Closed-walk bounds for the Kitaev model on a modulated honeycomb lattice, K = (1, 3, 2)

Spins 1/2, with their three Pauli matrices Γ, sit on an infinite honeycomb lattice with a periodic pattern of couplings. Its 2D cell has eight sites (A1 to A3, B, C1 to C3, D), and C1(−1,1) is C1 shifted by (−1,1) cells. Each cell's twelve bonds form three symmetry classes:
class 1, K₁ = 1: A1–B, A2–B, A3–B (making three-arm stars)
class 2, K₂ = 3: A1–C1, A1–C2, A2–C1(−1,1), A2–C3(0,1), A3–C2(−1,0), A3–C3 (making hexagons)
class 3, K₃ = 2: C1–D, C2–D(0,1), C3–D (making three-arm stars)
A site uses a different Γ for each of its bonds in H = Σ K ΓᵢΓⱼ. Bound the ground-state energy per site, e, without assuming a flux sector.

Bounds are rounded outwards (lower ones down, upper ones up), and any percentage after “over” down. Gaps come from the printed bounds.

Kitaev's mapping turns H into free Majorana fermions with conserved bond signs uᵢⱼ = −uⱼᵢ = ±1. For the best signs, e = −⟨|ε|⟩/2, averaged over the eigenvalues ε of Mᵢⱼ = iKuᵢⱼ. Row sums show |ε| ≤ 8. The moments μₙ = ⟨εⁿ⟩ count closed walks, and odd loops cancel against their reverses. Let w₁, w₂, w₃, w₄, w₅ be the mean product of iu around these loops, from −1 (π flux) to 1:
w₁: A1–C1–A2(1,−1)–C3(1,0)–A3(1,0)–C2, one hexagon a cell
w₂: A1–B–A3–C3–D–C1, three hexagons a cell
w₃: A1–B–A3–C3–D–C1–A2(1,−1)–C3(1,0)–A3(1,0)–C2, six decagons a cell
w₄: A1–C1–D–C3–A3–B–A2–C3(0,1)–D(0,1)–C2, three decagons a cell
w₅: A1–B–A2–C3(0,1)–D(0,1)–C1(0,1)–A2(1,0)–B(1,0)–A3(1,0)–C2, three decagons a cell
With ΣK² = 19 at A1, 3 at B, 22 at C1 and 12 at D,
  μ₂ = 69/4
  μ₄ = 2151/4
  μ₆ = 76275/4 + (2187/2)w₁ + 162w₂
  μ₈ = 2872503/4 + 100602w₁ + 14904w₂
  μ₁₀ = 112167099/4 + (12783015/2)w₁ + 1001160w₂ + 43740w₃ + 9720w₄ + 2430w₅

Cauchy–Schwarz gives e ≥ −√μ₂/2 ≥ −2.0767. An even polynomial that touches t = |ε| from above at 3 and 6 uses more:
  32076 + 6075t² − 108t⁴ + t⁶ − 26244t = (t − 3)²(t − 6)²(99 + 18t + t²) ≥ 0.
Averaging gives 26244⟨|ε|⟩ ≤ 195723/2 + (2187/2)w₁ + 162w₂, which is at most 99117, at w₁ = 1 and w₂ = 1. So e ≥ −3671/1944 > −1.8884.

For a trial sector, take u = 1 along each bond as listed, but −1 on A2–C1(−1,1) and A3–C2(−1,0), repeated in every cell. Then w₁ = 1, w₂ = 1, w₃ = 1, w₄ = 1 and w₅ = 1, and this sector has μ₄ = 2151/4 and μ₆ = 81297/4. Hölder's inequality gives e ≤ −√(μ₂³/μ₄)/2 ≤ −1.5447, and polynomials under |ε| of degree 8, 12, 16 and 60 give −1.7286, −1.7536, −1.7693 and −1.8100. An uncertified band sum is −1.8107.

Any even polynomial above |ε| on [0, 8] bounds e from below once every loop is given its worst flux. A linear program picks one of each degree, and Sturm's theorem checks it. The last two columns describe the uncertified optimum, and like the gap they use the loop relations.
degree | loop types | e ≥ | with loop relations | relative gap to −1.8100 | touches at t | w₁, w₂, w₃, w₄
2 | 0 | −2.0767 | −2.0767 | 15% | 4.2 | –
4 | 0 | −1.9640 | −1.9640 | 8.5% | 3.5, 8.0 | –
6 | 2 | −1.8822 | −1.8822 | 4.0% | 2.5, 6.3 | 1, 1
8 | 2 | −1.8694 | −1.8694 | 3.3% | 2.3, 6.0, 8.0 | 1, 1
10 | 5 | −1.8405 | −1.8405 | 1.7% | 1.6, 4.3, 6.6 | 1, 1, 1, 1
12 | 9 | −1.8332 | −1.8322 | 1.2% | 1.4, 4.0, 6.5, 8.0 | 1, 1, 1, 1
14 | 22 | −1.8239 | −1.8216 | 0.64% | 1.1, 3.7, 6.0, 6.8 | 1, 1, 1, 1
16 | 39 | −1.8236 | −1.8192 | 0.51% | 1.1, 3.6, 5.7, 6.7, 8.0 | 1, 1, 1, 1
18 | 111 | −1.8234 | −1.8139 | 0.22% | 0.9, 3.2, 4.5, 6.3, 6.9 | 1, 1, 1, 1
The 6327 loop relations at degree 18 are among the linear inequalities that follow when two loops' signs fix that of a third.

The best lower bound is the table's entry for degree 18 with loop relations, from a separate polynomial that isn't printed. So −1.8139 ≤ e ≤ −1.8100. At degree 18 with the loop relations, w₁ ≤ 0.81 would force e ≥ −1.8098, so over 90% of those hexagons have zero flux; and w₂ ≤ 0.77 would force e ≥ −1.8097, so over 88% of those hexagons have zero flux; and w₃ ≤ 0.76 would force e ≥ −1.8098, so over 88% of those decagons have zero flux. Only w₁, w₂ and w₃ were tested in this way.